Contact forces on a line: energy bounds for AAB, AAC and AABC with masses 1 : 2 : 1

Particles on a continuous line, at zero total momentum, have H = Σpᵢ²/2mᵢ − Σgᵢⱼ δ(xᵢ − xⱼ), with ħ = 1, masses m_A = 1, m_B = 2 and m_C = 1, and couplings g_AA = −1, g_AB = 3, g_AC = 2 and g_BC = 1. Like particles are bosons. Bound the bottom E of the spectrum of AAB, AAC and AABC, and test its stability.

Bounds given as decimals are rounded outwards (lower ones down, upper ones up), and decimal values of ε down. Percentages come from the printed numbers.

Pairs. If the kinetic energy is shared out as Σaᵢⱼpᵢⱼ², with pᵢⱼ conjugate to xᵢ − xⱼ, each attractive pair contributes at least −g²/4a. With μ the reduced mass, the naive a = 1/[2μ(N − 1)], for N particles, drops the pairs' overall motion, and Hall and Post's a = (mᵢ + mⱼ)/(2μΣm) does not. Their optimized version also mixes spectators' momenta into each pᵢⱼ (particles are numbered alphabetically). Percentages are gaps to the best upper bound, relative to its size.
For AAB, the attractive pairs AB get a = 3/8 and E ≥ 2 × (−6) = −12 (136%), or a = 9/16 and E ≥ 2 × (−4) = −8 (57%). With p₁₃ = (p₁ − p₃)/2 − (21/64)p₂, the shares can be a = 0.72817, rounded down, and E ≥ −6.180 (21%).
For AAC, the attractive pairs AC get a = 1/2 and E ≥ 2 × (−2) = −4 (154%), or a = 2/3 and E ≥ 2 × (−3/2) = −3 (90%). With p₁₃ = (p₁ − p₃)/2 − (19/82)p₂, the shares can be a = 0.9325, rounded down, and E ≥ −2.145 (36%).
For AABC, the attractive pairs AB, AC and BC get a = (1/4, 1/3, 1/4) and E ≥ 2 × (−9) + 2 × (−3) − 1 = −25 (157%), or a = (9/20, 2/5, 9/20) and E ≥ 2 × (−5) + 2 × (−5/2) − 5/9 = −140/9 (60%). With p₁₃ = (p₁ − p₃)/2 − (31/112)p₂ − (1/8)p₄, p₁₄ = (p₁ − p₄)/2 − (1/172)p₂ + (4/43)p₃ and p₃₄ = (p₃ − p₄)/2 + (5/24)(p₁ + p₂), the shares can be a = (0.61106, 0.51285, 0.21742), rounded down, and E ≥ −12.414 (27%).

Orderings. Cut space into the orderings of the particles, and split each contact's g into shares y and y′ for the two orderings that meet there. In one ordering, give the particles numbers u that step up by y from left to right. Completing the squares |∂ᵢΨ + 2mᵢuᵢΨ|², with Σmu shifted to 0, absorbs those shares and leaves the energy ε = −2[Σmu² − (Σmu)²/Σm], so E ≥ min ε. One choice is y = g/2. Another is Barta's, 2mᵢuᵢ = −∂ᵢ ln ψ for ψ = exp(−Σκᵢⱼ|xᵢ − xⱼ|) with κ = μg, and then ε is ψ's local energy. Mirror images are counted together.
For AAB, κ = −1/2 (AA) and 2 (AB).
ordering | ε for y = g/2 | 2mu from ψ | its ε
AAB | −27/8 | −3/2, −5/2, 4 | −33/4
ABA | −9 | −3/2, 0, 3/2 | −9/4
Halving is limited by ABA, where u = (0, 3/2, 3) and E ≥ −2[27/2 − 6²/4] = −9 (77%). Barta's choice is limited by AAB, and gives E ≥ −33/4 (62%).
For AAC, κ = −1/2 (AA) and 1 (AC).
ordering | ε for y = g/2 | 2mu from ψ | its ε
AAC | −1 | −1/2, −3/2, 2 | −13/4
ACA | −4 | −1/2, 0, 1/2 | −1/4
Halving is limited by ACA, where u = (0, 1, 2) and E ≥ −2[5 − 3²/3] = −4 (154%). Barta's choice is limited by AAC, and gives E ≥ −13/4 (106%).
For AABC, κ = −1/2 (AA), 2 (AB), 1 (AC) and 2/3 (BC).
ordering | ε for y = g/2 | 2mu from ψ | its ε
AABC | −27/5 | −5/2, −7/2, 10/3, 8/3 | −187/12
AACB | −17/5 | −5/2, −7/2, 4/3, 14/3 | −187/12
ABAC | −19 | −5/2, −2/3, 1/2, 8/3 | −83/12
ABCA | −47/5 | −5/2, −2/3, 2/3, 5/2 | −79/12
ACAB | −19 | −5/2, −2/3, −3/2, 14/3 | −119/12
BAAC | −32/5 | −14/3, 3/2, 1/2, 8/3 | −41/4
Halving is limited by ABAC, where u = (0, 3/2, 3, 4) and E ≥ −2[59/2 − 10²/5] = −19 (95%). Barta's choice is limited by AABC, and gives E ≥ −187/12 (60%).

Best shares. Maximizing min ε, with y + y′ ≥ g at each contact, is a convex problem, whose solution is rounded here. The last column compares its multipliers with the orderings' probabilities in the best one-term trial state, each rounded so that they add up to 1. For AAB:
ordering | y | ε | probability
AAB | −0.5, 1.84 | −5.307 | 0.592 / 0.493
ABA | 1.16, 1.16 | −5.383 | 0.408 / 0.507
So E ≥ −5.383, and with six decimals in y, E ≥ −5.338 (4.8%, 0.05 s).
For AAC:
ordering | y | ε | probability
AAC | −0.5, 1.33 | −1.806 | 0.651 / 0.489
ACA | 0.67, 0.67 | −1.796 | 0.349 / 0.511
So E ≥ −1.806, and with six decimals in y, E ≥ −1.802 (14%, 0.01 s).
For AABC:
ordering | y | ε | probability
AABC | −0.5, 2.05, 0.51 | −9.911 | 0.190 / 0.152
AACB | −0.5, 1.89, 0.49 | −9.853 | 0.112 / 0.089
ABAC | 1.17, 0.95, 0.83 | −9.907 | 0.213 / 0.239
ABCA | 1.43, 0.5, 1.17 | −9.949 | 0.206 / 0.239
ACAB | 0.83, 0.11, 1.57 | −9.904 | 0.140 / 0.141
BAAC | 1.83, −0.5, 1.17 | −9.922 | 0.139 / 0.140
So E ≥ −9.949, and with six decimals in y, E ≥ −9.912 (1.7%, 0.03 s).

Upper bounds. The state exp(−Σ c × gap between neighbours) is continuous if each rate c depends only on the two groups that the gap separates, and an ordering then has weight Π1/c, as does its mirror image.
For AAB, ψ has c = 3/2 (A|AB) and 4 (B|AA), and the weighted mean of its ε gives E ≤ −135/28. Rates (1.8, 3.7) give −5.041, and a sum of six such terms gives −5.093 (0.4 s).
For AAC, ψ has c = 1/2 (A|AC) and 2 (C|AA), and the weighted mean of its ε gives E ≤ −5/4. Rates (0.86, 1.8) give −1.531, and a sum of six such terms gives −1.576 (0.2 s).
For AABC, ψ has c = 5/2 (A|ABC), 14/3 (B|AAC), 8/3 (C|AAB), 6 (AA|BC) and 19/6 (AB|AC), and the weighted mean of its ε gives E ≤ −9.497. Rates (2.7, 4.6, 2.7, 5.5, 3.5) give −9.671, and a sum of six such terms gives −9.746 (3.8 s).

Result. The same method bounds the fragments, whose energies are the break-up thresholds. For AAB, −5.338 ≤ E ≤ −5.093. The thresholds obey E(AB) ≥ −3 and E(AA) ≥ 0, so AAB is stable by at least 2.0. For AAC, −1.802 ≤ E ≤ −1.576. The thresholds obey E(AC) ≥ −1 and E(AA) ≥ 0, so AAC is stable by at least 0.57. For AABC, −9.912 ≤ E ≤ −9.746. The thresholds obey E(AAB) ≥ −5.338, E(ABC) ≥ −5.337, E(AC) + E(AB) ≥ −4.000 and E(AAC) ≥ −1.802, and the rest are no lower than the last, so AABC is stable by at least 4.4.